Bazley's bounds for two particles on a sphere around a magnetic monopole, with van der Waals repulsion

Two charged particles on a sphere that is pierced evenly by three flux quanta have H = ½(π₁² + π₂²) + V, with V = 200/r⁶ along the chord r, for unit radius. The π are kinetic momenta, every Landau level is kept, and there is no Zeeman term. E is the lowest level with total angular momentum 0, whose states are spatially antisymmetric.

Bounds are rounded outwards (lower ones down, upper ones up); a tiny safety margin can shift even round values. Gaps come from the printed numbers.

Write the state as f(r) times the free state in the lowest Landau level. On f, H = 3/2 + K + V, and means ⟨…⟩ have the weight r⁷ on [0, 2]. Here Krᵏ = ¼k(k + 8) rᵏ − k(k + 6) rᵏ⁻², so Kr² = −16 + 5r². ⟨Krᵏ⟩ = 0 gives ⟨r⁻⁶⟩ = 1/16, ⟨r⁻⁴⟩ = 1/8, ⟨r⁻²⟩ = 1/3, ⟨r²⟩ = 16/5, ⟨r⁴⟩ = 32/3, ⟨r⁶⟩ = 256/7, ⟨r⁸⟩ = 128 and ⟨r¹⁰⟩ = 4096/9.

K has eigenfunctions f₀ = 1 and f₁ = 1 − (5/16)r², at 0 and 5, and ⟨f₁²⟩ = ⟨1 − (5/8)r² + (25/256)r⁴⟩ = 1 − 2 + 25/24 = 1/24. If P projects on the first n, Schwarz's inequality gives Bazley's V ≥ P(PV⁻¹P)⁻¹P. K plus this smaller operator is an n × n matrix with all other levels untouched, so its levels are lower bounds. V⁻¹ = r⁶/200 needs
⟨f₀|r⁶|f₀⟩ = ⟨r⁶⟩ = 256/7
⟨f₀|r⁶|f₁⟩ = ⟨r⁶ − (5/16)r⁸⟩ = 256/7 − 40 = −24/7
⟨f₁|r⁶|f₁⟩ = ⟨r⁶ − (5/8)r⁸ + (25/256)r¹⁰⟩ = 256/7 − 80 + 400/9 = 64/63.
Normalized, V⁻¹ ≈ [[0.1829, −0.08398], [−0.08398, 0.1219]], which is inverted before rounding.
n = 1 gives the level 200/(256/7) ≈ 5.469, but f₁ stays at 5, so only E − 3/2 ≥ 5.
For n = 2, inverting and adding K gives [[8.0000, 5.5114], [5.5114, 17.0000]], with lowest eigenvalue 12.5 − √(4.5² + 5.5114²) ≈ 5.385 < 12, so E − 3/2 ≥ 5.384.

From above, ⟨1/r⁶ − (5/16)/r⁴⟩ = 1/16 − 5/128 = 3/128 and ⟨1/r⁶ − (5/8)/r⁴ + (25/256)/r²⟩ = 1/16 − 5/64 + 25/768 = 13/768 give the Ritz matrix [[12.500, 22.964], [22.964, 86.250]], with lowest eigenvalue 49.375 − √(36.875² + 22.964²) ≈ 5.934. Here are the bounds on E − 3/2, with gaps relative to V's shift of this level, about 5.44.
n | lower | upper | gap
1 | 5.000 | 12.501 | 138%
2 | 5.384 | 5.935 | 10%
4 | 5.4416 | 5.4457 | 0.075%
8 | 5.4419314 | 5.4419375 | 0.00011%
16 | 5.44193347762 | 5.44193347810 | 8.8×10⁻⁹%
Altogether 6.94193347762 ≤ E ≤ 6.94193347810.